Proving Temple's hypothesis for ¹A₁, ³B₂ and ¹B₂ in Be₂H⁷⁺ (equilateral triangle, R = 1.5 bohr)

Two electrons move in the continuum around fixed nuclei: Be(1), Be(2) and H form an equilateral triangle of side R, where R = 1.5. In atomic units Ĥ = h₁ + h₂ + 1/r₁₂, with h = −∇²/2 − 4/r_Be(1) − 4/r_Be(2) − 1/r_H. Energies omit the nuclear repulsion, 2·4/1.5 + 16/1.5 = 16. The point group is C2v, with Be(1) at (0, 0.75, −0.14), Be(2) at (0, −0.75, −0.14) and H at (0, 0, 1.15). In each of the sectors ¹A₁ (totally symmetric), ³B₂ (transforming like y) and ¹B₂, the levels are E₀ ≤ E₁ ≤ …, with each multiplet counted once. How much repulsion must a bound on E₁ keep for Temple's inequality to bound E₀?

Bounds are rounded outwards (lower ones and ρ down, upper ones up). Gaps and widths come from the printed numbers, and the gaps are rounded up.

For a normalized ψ of K symmetrized correlated Gaussians, λ = ⟨Ĥ⟩ is an upper bound and r = (Ĥ − λ)ψ is the residual. If λ < ρ ≤ E₁, then (Ĥ − E₀)(Ĥ − ρ) ≥ 0, which gives Temple's E₀ ≥ λ − ‖r‖²/(ρ − λ). Even with half its kinetic energy, h is certified to stay above −23. So with T the electrons' kinetic energy and any s > 0, Ĥ + c ≥ (T + s)/2 for c = 46 + s/2. Dividing the product by Ĥ + c discounts the residual's short wavelengths, and gives the weighted bound E₀ ≥ λ − μ(ρ + c)/(ρ − λ) for a certified μ ≥ 2⟨r|(T + s)⁻¹|r⟩. Both norms are rounded up far enough to cover the rounding of λ.

The states of h below −2.03 are counted by the eigenvalues above 1 of its Birman–Schwinger kernel. Expanding that in 1950 Sturmians, with a bound on the rest, shows that eigenvalue number 28 is at most 0.973, so there are only 27: 11×a₁ + 7×b₂ + 6×b₁ + 3×a₂. Gaussian orbitals |i⟩ approximate those, and 4×a₁ + b₁ + 3×b₂ + a₂ more, marked °, allow for correlation. Bounds on their residuals prove h ≥ Σ eᵢ|i⟩⟨i| − 2.03(1 − P), where P projects on all 36. These are the main ones used below, with their radius about the centre of charge, their mean inverse distance from each kind of centre (which shows where they sit) and their e:

orbital | √⟨r²⟩ | ⟨1/r_Be(1)⟩ | ⟨1/r_H⟩ | e
1a₁ | 0.831 | 2.27 | 0.69 | −11.544
1b₂ | 0.866 | 2.40 | 0.67 | −11.188
2a₁ | 1.01 | 1.08 | 1.26 | −6.008
3a₁ | 1.11 | 1.08 | 0.66 | −5.477
2b₂ | 1.4 | 0.88 | 0.78 | −4.384
3b₂ | 1.7 | 0.84 | 0.47 | −4.102
6a₁ | 2.1 | 0.61 | 0.64 | −3.129
8b₂° | 1.4 | 1.52 | 0.62 | −1.400
10b₂° | 1.8 | 1.99 | 0.56 | −0.375

Without repulsion a configuration has its bare energy, the sum of its e. A state with an electron outside P is only known to lie above −11.544 − 2.03 = −13.574, a ceiling on every bound from these orbitals. Bazley's projection restores part of the repulsion: by Cauchy–Schwarz, 1/r₁₂ is at least the operator that is (Q r₁₂ Q)⁻¹ on a set Q of configurations and 0 elsewhere, so that replacement lowers every level. A bound is set either by an eigenvalue of the matrix inside Q or by something left outside. Q starts from the lowest two configurations. Each later step adds the lowest one outside if that holds the bound down, and otherwise the one that gains most at that step. The first few give a certificate: with their bare energies D on a diagonal and a rounded matrix M ≥ Q r₁₂ Q, completing squares in D + M⁻¹ − x leaves as many negative ones as there are eigenvalues below x. That is done with the exact M⁻¹ and shown rounded, without terms under 0.0005, and rounding M and x can leave it a little below the table's row for the same configurations. The conclusions use each table's last row, and not these short certificates. Each table also shows how far below λ the two bounds on E₀ fall with that ρ, rounded up.

¹A₁ has 15·16/2 (a₁⊗a₁) + 10·11/2 (b₂⊗b₂) + 7·8/2 (b₁⊗b₁) + 4·5/2 (a₂⊗a₂) = 213 configurations. With K = 128 (28 s), λ = −22.109844, ‖r‖² = 1.62, s = 10, c = 51 and μ = 9.04×10⁻⁶.

added to Q | its bare energy | ρ set by | ρ | ρ − λ | Temple gap | weighted gap
nothing |  | (1b₂)² | −22.376 | −0.266156 | no bound | no bound
(1a₁)² | −11.544 − 11.544 = −23.088 | Q's matrix | −22.108 | 0.001844 | 879 | 0.141640
(1b₂)² | −11.188 − 11.188 = −22.376 | Q's matrix | −20.819 | 1.290844 | 1.26 | 0.000212
1a₁ 2a₁ | −11.544 − 6.008 = −17.552 | Q's matrix | −20.789 | 1.320844 | 1.23 | 0.000207
1a₁ 3a₁ | −11.544 − 5.477 = −17.021 | Q's matrix | −20.771 | 1.338844 | 1.21 | 0.000205
1b₂ 3b₂ | −11.188 − 4.102 = −15.290 | Q's matrix | −20.756 | 1.353844 | 1.20 | 0.000202
1b₂ 10b₂° | −11.188 − 0.375 = −11.563 | Q's matrix | −20.740 | 1.369844 | 1.19 | 0.000200
all 213 |  | Q's matrix | −20.519 | 1.590844 | 1.02 | 0.000174

In this order it takes one configuration to lift ρ above λ. For the first three, with x = −20.793:

rows of M | rows of M⁻¹, to four decimals | diagonal of D + M⁻¹ − x
1.021  −0.485  0.019 | 1.2599  0.5929  0.0634 | −1.0351
−0.485  1.049  −0.172 | 0.5929  1.2547  0.1663 | −0.3283
0.019  −0.172  1.230 | 0.0634  0.1663  0.8353 | 4.0763

The quadratic form is about 4.076(v₃ + 0.016v₁ + 0.041v₂)² − 1.036(v₁ − 0.570v₂)² + 0.0012v₂². Outside Q nothing is below 1a₁ 3a₁ at −17.021, so E₁ ≥ −20.793, against the table's −20.789.

³B₂ has 15·10 (a₁⊗b₂) + 7·4 (b₁⊗a₂) = 178 configurations. With K = 128 (29 s), λ = −22.0316328, ‖r‖² = 1.28, s = 10, c = 51 and μ = 2.89×10⁻⁶.

added to Q | its bare energy | ρ set by | ρ | ρ − λ | Temple gap | weighted gap
nothing |  | 1b₂ 2a₁ | −17.196 | 4.8356328 | 0.265 | 0.0000203
1a₁ 1b₂ | −11.544 − 11.188 = −22.732 | 1b₂ 2a₁ | −17.196 | 4.8356328 | 0.265 | 0.0000203
1b₂ 2a₁ | −11.188 − 6.008 = −17.196 | 1b₂ 3a₁ | −16.665 | 5.3666328 | 0.239 | 0.0000185
1b₂ 3a₁ | −11.188 − 5.477 = −16.665 | Q's matrix | −16.432 | 5.5996328 | 0.229 | 0.0000179
1b₂ 6a₁ | −11.188 − 3.129 = −14.317 | Q's matrix | −16.422 | 5.6096328 | 0.229 | 0.0000179
2a₁ 3b₂ | −6.008 − 4.102 = −10.110 | Q's matrix | −16.415 | 5.6166328 | 0.228 | 0.0000178
1a₁ 2b₂ | −11.544 − 4.384 = −15.928 | Q's matrix | −16.411 | 5.6206328 | 0.228 | 0.0000178
all 178 |  | Q's matrix | −16.362 | 5.6696328 | 0.226 | 0.0000177

Dropping the repulsion already gives ρ > λ. For the first three, with x = −16.433:

rows of M | rows of M⁻¹, to four decimals | diagonal of D + M⁻¹ − x
1.522  −0.130  −0.154 | 0.6715  0.0709  0.0837 | −5.6275
−0.130  1.318  −0.073 | 0.0709  0.7686  0.0516 | 0.0056
−0.154  −0.073  1.298 | 0.0837  0.0516  0.7832 | 0.5512

The quadratic form is about −5.627(v₁ − 0.013v₂ − 0.015v₃)² + 0.552(v₃ + 0.095v₂)² + 0.0014v₂². Outside Q nothing is below 1a₁ 2b₂ at −15.928, so E₁ ≥ −16.433, against the table's −16.432.

¹B₂ has 15·10 (a₁⊗b₂) + 7·4 (b₁⊗a₂) = 178 configurations. With K = 256 (100 s), λ = −20.3964873, ‖r‖² = 0.986, s = 10, c = 51 and μ = 1.80×10⁻⁶.

added to Q | its bare energy | ρ set by | ρ | ρ − λ | Temple gap | weighted gap
nothing |  | 1b₂ 2a₁ | −17.196 | 3.2004873 | 0.309 | 0.0000191
1a₁ 1b₂ | −11.544 − 11.188 = −22.732 | 1b₂ 2a₁ | −17.196 | 3.2004873 | 0.309 | 0.0000191
1b₂ 2a₁ | −11.188 − 6.008 = −17.196 | 1b₂ 3a₁ | −16.665 | 3.7314873 | 0.265 | 0.0000166
1b₂ 3a₁ | −11.188 − 5.477 = −16.665 | Q's matrix | −16.380 | 4.0164873 | 0.246 | 0.0000156
1b₂ 6a₁ | −11.188 − 3.129 = −14.317 | Q's matrix | −16.366 | 4.0304873 | 0.245 | 0.0000155
1a₁ 2b₂ | −11.544 − 4.384 = −15.928 | Q's matrix | −16.357 | 4.0394873 | 0.245 | 0.0000155
1a₁ 8b₂° | −11.544 − 1.400 = −12.944 | Q's matrix | −16.350 | 4.0464873 | 0.244 | 0.0000155
all 178 |  | Q's matrix | −16.285 | 4.1114873 | 0.240 | 0.0000152

Dropping the repulsion already gives ρ > λ. For the first three, with x = −16.381:

rows of M | rows of M⁻¹, to four decimals | diagonal of D + M⁻¹ − x
0.551  −0.114  −0.074 | 1.8707  0.1844  0.1317 | −4.4803
−0.114  1.248  −0.128 | 0.1844  0.8281  0.0973 | 0.0131
−0.074  −0.128  1.230 | 0.1317  0.0973  0.8311 | 0.5471

The quadratic form is about −4.480(v₁ − 0.041v₂ − 0.029v₃)² + 0.551(v₃ + 0.186v₂)² + 0.0015v₂². Outside Q nothing is below 1a₁ 2b₂ at −15.928, so E₁ ≥ −16.381, against the table's −16.380.

Below, E₀ is enclosed by λ and the smallest gap. Separate Ritz calculations bound E₁ from above. The width of E₀'s enclosure is given relative to the ionization energy (the ion's ground energy, from a separate trial function, less this level's upper bound: −11.541 + 22.109 = 10.568 for ¹A₁, −11.541 + 22.031 = 10.490 for ³B₂, −11.541 + 20.396 = 8.855 for ¹B₂).

sector | leading configurations of E₀ → E₁ (uncertified) | E₀ | width | E₁ | E₁ − E₀
¹A₁ | (1a₁)² (70%) → (1b₂)² (69%) | [−22.110018, −22.109844] | 0.0016% | [−20.519, −20.308] | [1.590, 1.803]
³B₂ | 1a₁ 1b₂ (over 99%) → 1b₂ 2a₁ (96%) | [−22.0316505, −22.0316328] | 0.00017% | [−16.362, −16.339] | [5.669, 5.693]
¹B₂ | 1a₁ 1b₂ (98%) → 1b₂ 2a₁ (86%) | [−20.3965025, −20.3964873] | 0.00017% | [−16.285, −16.240] | [4.111, 4.157]

The second Ritz value of ψ's Gaussians, −16.231 in ³B₂ and −16.101 in ¹B₂, is above E₁ and would be a false ρ. The lowest triplet is ³B₂, as the same methods give ³A₁ ≥ −16.708, ³B₁ ≥ −16.148 and ³A₂ ≥ −15.799.